Random springs in a harmonic three-leg ladder: the zero-point energy

Atoms of mass 1 (A) and 4 (B) on the infinite three-leg ladder (A sites on the middle leg, B sites on the outer two) have one displacement x each. An A site (1/3 of all) has 2 middle bonds and 2 rung bonds, and a B site has 2 outer bonds and 1 rung bond. A bond costs ½K(x_i − x_j)², with K = 2 (middle), 2 (outer) and 1 (rung). Independently, with probability 3/4, each middle bond has its stiffness multiplied by 4.
Bound the quantum ground-state energy per atom, e, with ħ = 1.

Bounds and ranges, including those in percent, are rounded outwards (lower ends down, upper ends up). Gaps and other percentages come from the printed bounds.

Let ξ = 1 or 4 be the factor on a middle bond's stiffness, so that ξ_k = ⟨ξᵏ⟩ = 13/4, 49/4, 193/4, 769/4. With D the force-constant matrix in mass-weighted coordinates, e = ½ tr √D per atom. This is 0.73811 to 0.73817 if every ξ = 1, and 1.00786 to 1.00799 if every ξ = 4. It is jointly concave in the ξ's and, as a trace norm, jointly convex in their square roots. By Jensen's inequality, the uniform crystal with ξ = 13/4 gives e ≤ 0.9527, and that with ξ = 49/16 = ⟨√ξ⟩² gives e ≥ 0.9379. Raising one ξ lowers D^(−1/2), and with it the slope of e in any other, so e is also concave in the probability. Two pure domains thus give e ≥ 1/4 × 0.73811 + 3/4 × 1.00786 ≥ 0.9404.

At most μ₀ = 1 mode per atom can have ω > 0. The moments μ_k = tr Dᵏ per atom are sums over closed walks on the springs. Staying on one has the weight K(1/m_i + 1/m_j), and stepping to another at the same atom ±K/m. Using one middle bond j times brings a factor ξ_j:
μ₁ = 3/2 + (4/3)ξ₁ = 35/6
μ₂ = 73/24 + (16/3)ξ₁ + (16/3)ξ₂ + (8/3)ξ₁² = 911/8
μ₃ = 219/32 + 18ξ₁ + 32ξ₂ + 16ξ₁² + (64/3)ξ₃ + 32ξ₁ξ₂ = 281249/96
μ₄ = 2075/128 + 58ξ₁ + (416/3)ξ₂ + (208/3)ξ₁² + (512/3)ξ₃ + 256ξ₁ξ₂ + (256/3)ξ₄ + (512/3)ξ₁ξ₃ + 96ξ₂² + (64/3)ξ₁²ξ₂ = 10418779/128

Now 2e sums ω over the modes, and μ_k sums ω²ᵏ. By Hölder's inequality, e ≤ ½√(μ₀μ₁) ≤ 1.2077 and e ≥ ½√(μ₁³/μ₂) ≥ 0.6601. Polynomials that are nonnegative for ω ≥ 0 and have no odd power beyond ω, summed over the modes, do better:
(ω − 1.5)²(ω − 5)²(ω² + 13ω + 49.75) = ω⁶ − 62ω⁴ + 1636.9375ω² − 4119.375ω + 2798.4375 ≥ 0, so 8238.75e ≤ 2798.4375μ₀ + 1636.9375μ₁ − 62μ₂ + μ₃, or e ≤ 0.9974.
ω(ω − 3)²(ω − 5)²(79ω³ + 1264ω² + 7201ω + 15360) = 79ω⁸ − 5597ω⁶ + 145549ω⁴ − 2066175ω² + 3456000ω ≥ 0, so 6912000e ≥ 2066175μ₁ − 145549μ₂ + 5597μ₃ − 79μ₄, or e ≥ 0.7878.

Such polynomials with n double roots need the moments up to μ_2n, and the best roots are Gauss nodes. The moments are exact, from an expansion in the fluctuations of ξ with the listed number of terms.
n | μ_2n/μ_(2n−1) | terms | e ≥ | e ≤ | gap/upper bound | seconds from n − 1 to n
2 | 27.8 | 51 | 0.806 | 0.996 | 19% | 0.003
3 | 29.6 | 154 | 0.878 | 0.968 | 9.3% | 0.002
4 | 30.5 | 400 | 0.907 | 0.959 | 5.4% | 0.004
5 | 31.1 | 956 | 0.919 | 0.954 | 3.7% | 0.006
6 | 31.5 | 2168 | 0.9253 | 0.9497 | 2.6% | 0.01
8 | 32.0 | 10148 | 0.9335 | 0.9465 | 1.4% | 0.05
10 | 32.3 | 44212 | 0.9378 | 0.9454 | 0.80% | 0.2
12 | 32.5 | 185412 | 0.9397 | 0.9448 | 0.54% | 1
14 | 32.7 | 761412 | 0.9408 | 0.9444 | 0.38% | 6
16 | 32.8 | 3090436 | 0.94153 | 0.94409 | 0.27% | 29
In all, 0.94153 ≤ e ≤ 0.94409.

The random mixture lies 0.1% to 0.4% above two pure domains. At other probabilities, with n = 15 or the domains for the lower bound:
probability | μ₁ | μ₂ | e ≥ | e ≤ | excess over domains
0.1 | 97/30 | 27.815 | 0.76508 (domains) | 0.76731 | at most 0.30%
0.25 | 23/6 | 45.875 | 0.8061 | 0.8092 | 0.05% to 0.46%
0.5 | 29/6 | 78.375 | 0.8745 | 0.8776 | 0.1% to 0.6%
0.9 | 193/30 | 136.615 | 0.98088 (domains) | 0.98327 | at most 0.25%